Does a stack of four dielectric layers reflect at every angle up to 90°?

An infinite stack of period 1 has thicknesses d = 0.4, 0.2, 0.1 and 0.3 and permittivities ε = 12.5, 16, 12.5 and 10. Let ν be the period over the vacuum wavelength, and λ = (2πν)². Light that has angle θ in vacuum obeys −(p u′)′ = λ w u, with p = 1 and w = ε − sin²θ for TE waves, or p = 1/ε and w = 1 − sin²θ/ε for TM waves. The first gap runs from ν₁ to ν₂. Is any frequency in it for both polarizations and all θ ≤ 90°?

Bounds are rounded outwards (lower ones down, upper ones up). Percentages come from the printed numbers.

As θ grows w falls, so by min–max every edge rises, and only ν₂ at 0° and ν₁ at 90° matter. At 0° the two polarizations have the same bands, so start there with TE. The edges are the two lowest antiperiodic eigenvalues λⱼ = 1/xⱼ, and by Hadamard's theorem the period's transfer matrix has (2 + tr T)/4 = Π(1 − λxⱼ). A layer with r = d/p, m = wd and φ² = λrm multiplies (u, pu′) by [[cos φ, r sin φ/φ], [−λm sin φ/φ, cos φ]]. The running product T is a power series with exact rational coefficients, shown here cut short and rounded:

through layer | r | m | T₁₁ | T₁₂ | T₂₁ | T₂₂
1 | 0.4 | 5 | 1 − λ + 0.16667λ² | 0.4 − 0.13333λ | −5λ + 1.6667λ² | 1 − λ + 0.16667λ²
2 | 0.2 | 3.2 | 1 − 2.32λ + 0.94373λ² | 0.6 − 0.48267λ | −8.2λ + 6.808λ² | 1 − 2.6λ + 1.0669λ²
3 | 0.1 | 1.25 | 1 − 3.2025λ + 1.7873λ² | 0.7 − 0.78225λ | −9.45λ + 10.247λ² | 1 − 3.4125λ + 1.8490λ²
4 | 0.3 | 3 | 1 − 6.4875λ + 6.7614λ² | 1 − 2.166λ | −12.45λ + 24.557λ² | 1 − 5.9625λ + 6.0802λ²

The full, unrounded product has
(2 + tr T)/4 ≈ 1 − 3.1125 λ + 3.210381 λ² − 1.323114 λ³ + 0.2920928 λ⁴ − 0.04012446 λ⁵ + …

The xⱼ are the Green's operator's eigenvalues, all positive, and Newton's identities give its traces sₙ = Σ xⱼⁿ:
s₁ = Σr Σm/4 = 1×12.45/4 = 3.1125
s₂ ≈ 3.1125 s₁ − 3.210381 × 2 ≈ 3.266894
s₃ ≈ 3.1125 s₂ − 3.210381 s₁ + 1.323114 × 3 ≈ 4.145239
s₄ ≈ 3.1125 s₃ − 3.210381 s₂ + 1.323114 s₁ − 0.2920928 × 4 ≈ 5.363903
s₅ ≈ 3.1125 s₄ − 3.210381 s₃ + 1.323114 s₂ − 0.2920928 s₁ + 0.04012446 × 5 ≈ 7.001308

Since x₁ ≤ s₁, ν₁ ≥ 0.0902 (Lyapunov, Krein). The ratio sₙ/sₙ₋₁ bounds x₁ from below, being a weighted mean of the xⱼ. Likewise the roots of (s₃ − xs₂)(s₅ − xs₄) = (s₄ − xs₃)² are Ritz values, and bound x₁ and x₂ from below. From these s₂ to s₅, x² − 1.87446x + 0.736534 ≈ 0, so x₁ ≥ 1.3138 and x₂ ≥ 0.560. Each leaves less of s₅ for the other: x₁⁵ + x₂⁵ ≤ s₅, with x₂ ≤ x₁, gives x₁ ≤ 1.4735 and x₂ ≤ 1.26. The exact traces confirm all four. Without rounding, in terms of ν = 1/(2π√x), and ending at other traces, against a true gap of about 0.013226 (uncertified, from the roots of 2 + tr T):

last trace | ν₁ | ν₂ | share of the gap proved
1 | ≥ 0.0902 | ≥ 0.127 | none
2 | [0.118, 0.156] | ≥ 0.140 | none
3 | [0.125, 0.142] | ≥ 0.140 | none
4 | [0.129, 0.140] | [0.141, 0.464] | 7.56%
5 | [0.1311, 0.1389] | [0.142, 0.213] | 23.4%
6 | [0.1339, 0.1370] | [0.144, 0.157] | 52.9%
7 | [0.13524, 0.13566] | [0.1478, 0.1495] | 91.8%
8 | [0.135413, 0.135457] | [0.14854, 0.14876] | 98.9%
9 | [0.1354310, 0.1354354] | [0.148645, 0.148671] | 99.9%

For TM at 90°:

through layer | r | m | T₁₁ | T₁₂ | T₂₁ | T₂₂
1 | 5 | 0.368 | 1 − 0.92λ + 0.14107λ² | 5 − 1.5333λ | −0.368λ + 0.11285λ² | 1 − 0.92λ + 0.14107λ²
2 | 3.2 | 0.1875 | 1 − 2.3976λ + 0.91096λ² | 8.2 − 6.2973λ | −0.5555λ + 0.41450λ² | 1 − 2.1575λ + 0.81332λ²
3 | 1.25 | 0.092 | 1 − 3.1495λ + 1.5808λ² | 9.45 − 9.4897λ | −0.6475λ + 0.66879λ² | 1 − 2.9694λ + 1.5317λ²
4 | 3 | 0.27 | 1 − 5.4970λ + 5.1523λ² | 12.45 − 22.630λ | −0.9175λ + 1.8178λ² | 1 − 5.9259λ + 5.6683λ²

The full, unrounded product has
(2 + tr T)/4 ≈ 1 − 2.85572 λ + 2.70516 λ² − 1.02409 λ³ + 0.207670 λ⁴ − 0.0262043 λ⁵ + …

s₁ = Σr Σm/4 = 12.45×0.9175/4 = 2.85571875
s₂ ≈ 2.85572 s₁ − 2.70516 × 2 ≈ 2.74481
s₃ ≈ 2.85572 s₂ − 2.70516 s₁ + 1.02409 × 3 ≈ 3.18550
s₄ ≈ 2.85572 s₃ − 2.70516 s₂ + 1.02409 s₁ − 0.207670 × 4 ≈ 3.76558
s₅ ≈ 2.85572 s₄ − 2.70516 s₃ + 1.02409 s₂ − 0.207670 s₁ + 0.0262043 × 5 ≈ 4.48506

From these s₂ to s₅, x² − 1.6741x + 0.57097 ≈ 0, so x₁ ≥ 1.1971 and x₂ ≥ 0.476. Then x₁ ≤ 1.3486 and x₂ ≤ 1.16. The exact traces confirm all four. Without rounding, in terms of ν = 1/(2π√x), and ending at other traces, against a true gap of about 0.012597:

last trace | ν₁ | ν₂ | share of the gap proved
1 | ≥ 0.0941 | ≥ 0.133 | none
2 | [0.123, 0.163] | ≥ 0.147 | none
3 | [0.131, 0.148] | ≥ 0.147 | none
4 | [0.134, 0.147] | [0.147, 0.499] | none
5 | [0.1370, 0.1455] | [0.148, 0.231] | 19.8%
6 | [0.1399, 0.1437] | [0.150, 0.164] | 50.0%
7 | [0.14167, 0.14223] | [0.1535, 0.1556] | 89.5%
8 | [0.141909, 0.141968] | [0.15440, 0.15465] | 98.7%
9 | [0.1419336, 0.1419396] | [0.154517, 0.154548] | 99.8%

So ν₁ at 90° lies in [0.1419336, 0.1419396] for TM, and nine traces likewise put it in [0.14068, 0.14069] for TE, against [0.148645, 0.148671] for ν₂ at 0°. Hence 0.1419396 < ν < 0.148645 is in the gap throughout, which is 51% of the gap proved at 0°.